Quenched free energy of a disordered gas of trimers on a chain

Rods cover three consecutive sites of an infinite chain without overlapping. A step adds a site, with weight u if a rod starts there or v if it is empty. Steps are independently of type A with (u, v) = (1, 5) or B with (u, v) = (5, 1), with probabilities 4/5 and 1/5. Bound γ = lim ⟨ln Z⟩/N = −βf per step.

Bounds are rounded outwards (lower ones down, upper ones up), and the gaps between them come from the printed numbers.

The state is how many further sites are already covered, 0, 1 or 2. From the old state (row) to the new (column), the transfer matrices are A = [5 0 1; 1 0 0; 0 1 0] and B = [1 0 5; 1 0 0; 0 1 0].

By Jensen, averaging Z itself bounds γ from above: (4/5)A + (1/5)B = [21 0 9; 5 0 0; 0 5 0]/5 has the characteristic polynomial 5λ³ − 21λ² − 9 and top eigenvalue 4.2975, so γ ≤ 1.4581. Multiplying each type's matrix by some c > 0 only adds ⟨ln c⟩ to γ, but can improve this annealed bound (Morita). Annealing shifts the types' frequencies to 0.935 and 0.065, and c = (1, 3) counters that. It gives [23 0 19; 7 0 0; 0 7 0]/5, with eigenvalue 4.9091, and subtracting (1/5) ln 3 leaves γ ≤ 1.3714. Such weights on runs of 2, 3 and 4 steps give 1.3692, 1.36810 and 1.367934. From below, ln Z is convex in the entries' logarithms, so each entry may be replaced by its geometric mean: [3.6239 0 1.3797; 1 0 0; 0 1 0] has eigenvalue 3.7234, and γ ≥ 1.3146.

End the product of matrices with the column e = (4, 1, 1), which doesn't change γ. A step M after the k steps W multiplies Z by a weighted mean of the ratios of WMe's components to We's, whatever came earlier. So the mean logarithms of the least and greatest ratio bound γ.
k = 0: Ae = (21, 4, 1): 1 to 21/4; Be = (9, 4, 1): 1 to 4. So ln 1 ≤ γ ≤ (4/5) ln(21/4) + (1/5) ln 4, or 0.000 ≤ γ ≤ 1.604.
k = 1: AAe = (106, 21, 4): 4 to 21/4; ABe = (46, 9, 4): 46/21 to 4; BAe = (26, 21, 4): 26/9 to 21/4; BBe = (14, 9, 4): 14/9 to 4. So (16/25) ln 4 + (4/25) ln(46/21) + (4/25) ln(26/9) + (1/25) ln(14/9) ≤ γ ≤ (4/5) ln(21/4) + (1/5) ln 4, or 1.200 ≤ γ ≤ 1.604.
k = 2: AAAe = (534, 106, 21): 267/53 to 21/4; AABe = (234, 46, 9): 46/21 to 9/4; ABAe = (134, 26, 21): 26/9 to 21/4; ABBe = (74, 14, 9): 14/9 to 9/4; BAAe = (126, 106, 21): 63/13 to 21/4; BABe = (66, 46, 9): 46/21 to 33/13; BBAe = (46, 26, 21): 26/9 to 21/4; BBBe = (34, 14, 9): 14/9 to 17/7. So 1.342 ≤ γ ≤ 1.494.
k = 3: AAAAe = (2691, 534, 106): 267/53 to 106/21; AAABe = (1179, 234, 46): 46/21 to 393/178; AABAe = (691, 134, 26): 26/9 to 691/234; AABBe = (379, 74, 14): 14/9 to 379/234; ABAAe = (651, 126, 106): 63/13 to 106/21; ABABe = (339, 66, 46): 46/21 to 33/13; ABBAe = (251, 46, 26): 26/9 to 251/74; ABBBe = (179, 34, 14): 14/9 to 17/7; BAAAe = (639, 534, 106): 267/53 to 71/14; BAABe = (279, 234, 46): 46/21 to 31/14; BABAe = (239, 134, 26): 26/9 to 239/66; BABBe = (119, 74, 14): 14/9 to 119/66; BBAAe = (231, 126, 106): 63/13 to 106/21; BBABe = (111, 66, 46): 46/21 to 33/13; BBBAe = (151, 46, 26): 26/9 to 151/34; BBBBe = (79, 34, 14): 14/9 to 17/7. So 1.342 ≤ γ ≤ 1.376.

Gaps are relative to the plain annealed bound's excess over the last row's midpoint, 0.0902.
k | sequences | γ ≥ | γ ≤ | gap | time
3 | 16 | 1.342 | 1.376 | 38% | <0.01 s
4 | 32 | 1.356 | 1.372 | 18% | <0.01 s
5 | 64 | 1.3670 | 1.3710 | 4.4% | <0.01 s
6 | 128 | 1.3674 | 1.3688 | 1.6% | <0.01 s
7 | 256 | 1.36756 | 1.36800 | 0.49% | <0.01 s
8 | 512 | 1.36782 | 1.36797 | 0.17% | <0.01 s
10 | 2,048 | 1.367892 | 1.367907 | 0.017% | 0.01 s
12 | 8,192 | 1.3678996 | 1.3679012 | 0.0018% | 0.05 s
14 | 32,768 | 1.36790018 | 1.36790034 | 0.00018% | 0.2 s

The periodic chain AABAA = [800 26 135; 155 5 26; 30 1 5] grows at 1.3394 per step, below γ. Long pure stretches, with eigenvalues 5.0394 and 2.1163, give 1.4438, above γ.